Boundary terms in a cluster bound for the extended Hubbard model of poly(2,5-pyridinylene)

An infinite chain of C5H3N units is modelled by one π orbital on each of the sites A, C, D, E, F (carbon); B (imine nitrogen). Each cell's bonds, with the far end's cell offset in brackets, are of seven types:
  α: A–B, with t = 2.4
  β: A–F, with t = 2.4
  γ: B–C, with t = 2.4
  δ: C–D, with t = 2.4
  ζ: D–E, with t = 2.4
  θ: E–F, with t = 2.4
  ι: D–A(1), with t = 2.2
Coordination numbers are 3 for A and D, and 2 for B, C, E and F.

  H = Σ_bonds [−t T_ij + V q_i q_j] + Σ_sites [(U/2) q_i² + ε q_i],

with T_ij = Σ_σ (c†_iσ c_jσ + h.c.) and q_i = n_i − 1. Here V = 1.5 and U = 6; ε = 0 on A, C, D, E and F; ε = −1.2 on B. Energies are in eV. There are n = 11/12 electrons per site, or 11/2 per cell (the neutral chain has 6 per cell, so it is doped), and e is the ground-state energy per site.

Take the clusters I = B0 C0 D0 E0 A1 and II = D0 A1 B1 E1 F1, with sites numbered 1 to 5 in that order. Sites are named by position, so B1 is site B of cell 1. Which equalities between the means of equivalent operators raise their lower bound on e most, starting from equal weights?

Bounds are rounded outwards (lower ones down, upper ones up). Gaps and percentages come from the printed numbers.

Averaging a ground state over the lattice's symmetries keeps its energy and gives equivalent terms equal means. So if a cluster operator h has the same total coefficient, for each type of term, as one cell of H − μ Σ q_i, then 6e + 0.5μ = ⟨h⟩, which is at least the lowest level λ of h over all sectors of particle number and Sᶻ. Each bound has its own best μ, and a cluster's means refer to a mixture of the lowest states of h with the right density. Cluster I has the bonds γ 12, δ 23, ζ 34, ι 35. Cluster II has the bonds α 23, β 25, θ 45, ι 12. Equal weights on all their symmetric copies give
  h on I = −2.4(T_12 + T_23 + T_34) − 1.1 T_35 + 1.5(q_1² + q_3² + q_4² + q_5²) + 3 q_2² + 1.5(q_1 q_2 + q_2 q_3 + q_3 q_4) + 0.75 q_3 q_5 − 0.6 q_1 − μ[0.5(q_1 + q_3 + q_4 + q_5) + q_2],
  h on II = −2.4(T_23 + T_25 + T_45) − 1.1 T_12 + 1.5(q_1² + q_2² + q_3² + q_4²) + 3 q_5² + 1.5(q_2 q_3 + q_2 q_5 + q_4 q_5) + 0.75 q_1 q_2 − 0.6 q_3 − μ[0.5(q_1 + q_2 + q_3 + q_4) + q_5],
and, adding the two λ, e ≥ −2.8183 at μ ≈ −2.20. The largest sector has 100 states. Some of the means that should agree are (uncertified)
  q_5² in I 0.550, q_2² in II 0.454;
  q_1 in I 0.180, q_3 in II 0.082;
  q_3² in I 0.468, q_1² in II 0.064;
  q_4² in I 0.466, q_4² in II 0.378;
  T_35 in I 0.788, T_12 in II 0.517;
  q_3 q_5 in I −0.129, q_1 q_2 in II −0.036;
  q_5 in I −0.527, q_2 in II −0.043;
  q_3 in I 0.069, q_1 in II −0.014;
  q_4 in I −0.247, q_4 in II 0.077.

Upper bounds come from trial states. Uncorrelated sites, filled at random so as to minimize just the on-site terms, have energy 0.2625. A Hartree–Fock state with no appreciable local spins and about equal densities on equivalent sites gives e ≤ −2.0083. Matrix-product states of bond dimension 16, 40 and 100 give e ≤ −2.0550, −2.1396 and −2.1531. A gap is the distance from a lower bound to −2.1531, relative to the energy 0.2625 + 2.1531 = 2.4156 gained over the uncorrelated sites.

If operators O₁ and O₂ are equivalent in the lattice, a multiple of O₁ − O₂ may be added to h, and the best one forces ⟨O₁⟩ = ⟨O₂⟩. We write P_ij = c†_i↑ c†_i↓ c_j↓ c_j↑ + h.c. and X_ij = Σ_σ (c†_iσ c_jσ + h.c.)(n_i,−σ − ½). For the five types of operator whose means disagree most, among simple ones on up to three orbitals, imposing just the most violated relation gives
  q_2 in II − q_5 in I, with mean 0.484: e ≥ −2.8026;
  q_3² in I − q_1² in II, with mean 0.404: e ≥ −2.8056;
  q_4 in II − q_4 in I, with mean 0.324: e ≥ −2.7973;
  T_35 in I − T_12 in II, with mean 0.271: e ≥ −2.8127;
  X_21 in II − X_53 in I, with mean 0.269: e ≥ −2.8046.
Each step below makes such trials and keeps the best, reoptimizing all coefficients. An arrow is a translation, and ~ another symmetry.
step | O₁ | O₂ | their sites | ⟨O₁⟩, ⟨O₂⟩ before | both after | lower bound | its rise as a share of the starting gap
1 | q_4 in II | q_4 in I | E1 → E0 | 0.077, −0.247 | −0.005 | −2.7973 | 3.2%
2 | q_3 q_5² in I | q_1 q_2² in II | D0 A1 → D0 A1 | 0.020, −0.206 | 0.004 | −2.7854 | 1.8%
3 | q_3² in I | q_1² in II | D0 → D0 | 0.459, 0.062 | 0.418 | −2.7441 | 6.2%
4 | q_3 in I | q_1 in II | D0 → D0 | −0.075, −0.224 | −0.107 | −2.7334 | 1.6%
5 | q_2 in II | q_5 in I | A1 → A1 | −0.080, −0.340 | −0.141 | −2.7226 | 1.6%
6 | q_2² in II | q_5² in I | A1 → A1 | 0.476, 0.213 | 0.436 | −2.6827 | 6.0%
7 | q_1 in I | q_3 in II | B0 → B1 | 0.140, 0.032 | 0.096 | −2.6799 | 0.4%
8 | X_12 in II | X_35 in I | D0 A1 → D0 A1 | −0.025, −0.095 | −0.077 | −2.6773 | 0.4%
9 | X_53 in I | X_21 in II | A1 D0 → A1 D0 | −0.075, −0.103 | −0.095 | −2.6765 | 0.1%
10 | T_35 in I | T_12 in II | D0 A1 → D0 A1 | 0.834, 0.758 | 0.797 | −2.6760 | 0.1%
11 | X_34 in II | X_14 in I | B1 E1 → B0 E0 | −0.020, −0.044 | −0.033 | −2.6756 | 0.1%
12 | P_12 in II | P_35 in I | D0 A1 → D0 A1 | 0.063, 0.055 | 0.059 | −2.6755 | 0.02%

Steps 2, 8, 9, 11 and 12 bring in operators that h did not contain. Rounded to three decimals, the final certificate, at μ = −2.79, adds to h
  0.466(q_4 in II − q_4 in I) − 0.02(q_3 q_5² in I − q_1 q_2² in II) + 1.486(q_3² in I − q_1² in II) + 1.442(q_3 in I − q_1 in II) + 1.505(q_2 in II − q_5 in I) + 1.449(q_2² in II − q_5² in I) + 0.27(q_1 in I − q_3 in II) + 0.341(X_12 in II − X_35 in I) + 0.337(X_53 in I − X_21 in II) + 0.123(T_35 in I − T_12 in II) + 0.201(X_34 in II − X_14 in I) + 0.196(P_12 in II − P_35 in I).
With 0, 1, 2, … electrons the lowest levels are about 6.80, −0.38, −5.42, −7.58, −8.612, −8.612, −8.612, −4.89, −0.14, 9.43, 21.78 on I; 6.16, −1.02, −6.08, −7.99, −8.835, −8.836, −8.836, −4.89, 0.21, 9.86, 22.26 on II. The proved minima give e ≥ [−8.6123 − 8.8360 + 2.79 × 0.5]/6 ≥ −2.6756. A separate certificate, not shown, has less rounded coefficients, and its own minima over all particle numbers give −2.6755.

Optimizing the weights of H's terms imposes 10 relations and gives −2.6802. Whole families, with S_i the spin at i and Y_ij = Σ_σ (c†_iσ c_jσ + h.c.)(n_i,−σ − n_j,−σ)², add to that:
family | more relations | lower bound | share of that gap closed
+ X_ij | 4 | −2.6755 | 0.9%
+ q_i q_j² | 4 | −2.6780 | 0.4%
+ the families on up to two orbitals together | 18 | −2.6753 | 0.9%
The single families' largest mismatches at the optimized weights are X_12 in II −0.028 against X_35 in I −0.093; q_5 q_3² in I −0.063 against q_2 q_1² in II −0.086.
The families P_ij, Y_ij, q_i² q_j², S_i·S_j, T_ij and q_i q_j, with ten relations in all, gain next to nothing alone and have no row. The last row took 0.3 s from a warm start, and the twelve chosen relations reach 99.9% of its gain over their starting point.

The gap 0.5222 of the best bound splits among the terms of H by the difference of their uncertified means:
term | coefficient per site | mean in the bound | in the best trial state | part of the gap
q_i² on A | 0.5 | 0.449 | 0.426 | −0.012
T_ij on α bonds | −0.4 | 1.518 | 1.030 | 0.195
q_i q_j on α bonds | 0.25 | −0.267 | −0.141 | 0.032
T_ij on β bonds | −0.4 | 0.772 | 1.018 | −0.098
q_i q_j on β bonds | 0.25 | −0.081 | −0.119 | −0.010
T_ij on γ bonds | −0.4 | 1.757 | 1.411 | 0.138
q_i q_j on γ bonds | 0.25 | −0.325 | −0.211 | 0.029
T_ij on δ bonds | −0.4 | 0.748 | 0.984 | −0.094
q_i q_j on δ bonds | 0.25 | −0.068 | −0.111 | −0.011
T_ij on ζ bonds | −0.4 | 1.558 | 1.053 | 0.202
q_i q_j on ζ bonds | 0.25 | −0.251 | −0.127 | 0.031
T_ij on θ bonds | −0.4 | 1.764 | 1.384 | 0.152
q_i q_j on θ bonds | 0.25 | −0.312 | −0.189 | 0.031
T_ij on ι bonds | −11/30 | 0.795 | 0.886 | −0.033
Seven smaller terms, not listed, make up −0.030.

Result: −2.6753 ≤ e ≤ −2.1531 eV, a gap of 22%. The lower bound comes from adding the families on up to two orbitals together, by a separate certificate that is not shown. The best mean-field energy found, −2.0083, is too high by 0.1448 to 0.6670.